Zero-point isotope shift between ²⁸Si³¹P and ²⁹Si³¹P

The ²Σ⁺ state of ²⁸Si³¹P, not rotating and with electron spin ignored, is modelled in cm⁻¹ on the whole line by

H = −2.93583 d²/dx² + V, V = 38550y² + 1200y³ + 200y⁴ − 800y⁵, y = 1 − e⁻ˣ < 1.

Here x = 1.6(r − 2) for a bond length r in Å, and the reduced mass 14.6996 u gives the kinetic coefficient K = 2.93583. V was fitted to CCSD(T)/def2-TZVPP energies from 1.77 to 2.29 Å (rms error 2 cm⁻¹ about its unrounded minimum) and made to keep a single well outside that range; the rounded numbers define H.

For ²⁹Si³¹P (reduced mass 14.9709 u) V is the same and K = 2.88263. With E(K) the lowest eigenvalue, bound Δ = E(2.93583) − E(2.88263), and the rms spread of r in ²⁸Si³¹P. All claims are about this model, not about experiment.

Bounds, including derived ones and any figure marked "at least", are rounded outwards (lower ones down, upper ones up). Percentages of Δ come from the printed bounds, and ⟨V⟩ is the printed upper bound less the kinetic energy.

Sturm's theorem gives V ≥ 38090(y + 0.00014)² − 0.07, a Morse curve, so at each K used below

E(K) ≥ 1.00014√(38090K) − K/4 − 0.07.

This is 333.64 for ²⁸Si³¹P and 330.61 for ²⁹Si³¹P. The state exp(−px − be⁻ˣ) has kinetic energy Kp/2. For ²⁸Si³¹P, p = 114.12 and b = 114.6 give 167.51846 and ⟨V⟩ ≈ 168.19741, so E ≤ 335.71587, with energy variance 0.6963. For ²⁹Si³¹P, p = 115.12 and b = 115.6 give 165.92418 and ⟨V⟩ ≈ 166.74238, so E ≤ 332.66656, with energy variance 0.6805. From V ≥ 38000y², the next levels are at least 995.4 and 986.4. Temple's inequality subtracts 0.6963/659.68 and 0.6805/653.73, leaving the lower bounds 335.71480 and 332.66551.

Subtracting gives 0.9 ≤ Δ ≤ 5.2 with the Morse bound. But H is linear in K, so E(K) is concave, and the slope Δ/0.0532 lies between those of chords reaching a distance h further out on either side, to fictitious masses. Errors in E are then multiplied by 0.0532/h, while curvature costs more as h grows. With h = 1, the Morse formula gives E(3.93583) ≥ 386.18 and E(1.88263) ≥ 267.28, so

(386.18 − 335.71587)/1 ≤ Δ/0.0532 ≤ (332.66656 − 267.28)/1, or 2.68 ≤ Δ ≤ 3.48.

The table repeats this with three grades of bound on E, each also calculated at the fictitious masses. The last multiplies the trial state by a sextic in y (4 ms per mass), which gives [335.7155062, 335.7155063] and [332.6661813, 332.6661814] for the two real ones.

Δ from | Morse | Temple | Temple, 7 functions
subtraction | [0.9, 5.2] | [3.0482, 3.0504] | [3.0493248, 3.0493250]
h = 1 | [2.68, 3.48] | [2.81, 3.39] | [2.81, 3.39]
h = 0.4 | [2.64, 3.44] | [2.93, 3.18] | [2.93, 3.18]
h = 0.1 | [1.8, 4.2] | [3.009, 3.092] | [3.009, 3.091]
h = 0.03 | [−0.7, 6.7] | [3.025, 3.074] | [3.027, 3.072]
h = 0.006 | [−16, 22] | [3.024, 3.075] | [3.033, 3.065]

With the Morse bound, chords at h = 1 narrow the width from 141% of Δ to 26%. With Temple's, subtraction (0.072% of Δ) beats the best chords (1.6%, at h = 0.03). With 7 functions, subtraction (6.6×10⁻⁶% of Δ) beats the best chords (1.0%, at h = 0.006). The table's best ends give 3.0493248 ≤ Δ ≤ 3.0493250 cm⁻¹. The harmonic rule √38550·(√2.93583 − √2.88263) = 3.062029 is too high by at least 0.012; less the Morse term 0.0532/4 it is 3.048729, too low by at least 0.00059.

The slope dE/dK is ⟨−d²/dx²⟩. Chords to K = 2.93583 ± 0.003, with 11 functions, put it between 57.041 and 57.071, so Heisenberg's inequality gives Var x ≥ 1/(4·57.071). In the other direction, the sum rule Σₙ(Eₙ − E₀)|x₀ₙ|² = 2.93583 gives Var x ≤ 2.93583/(E₁ − E₀). From V ≥ 38000y², E₂ ≥ 1651, and Lehmann's method with 10 functions proves E₁ − E₀ ≥ 667.266. Dividing by the scale 1.6 Å⁻¹, the rms spread of r in ²⁸Si³¹P lies in [4.1365, 4.1457] pm. A grid solution has 4.1414 pm, with 0.41% of the sum rule beyond n = 1 (both uncertified). The harmonic value 4.12849 pm is too low by at least 0.0080 pm.

Gaps and ratios use the printed bounds unless stated. Intermediate decimals and uncertified values are each rounded from full precision.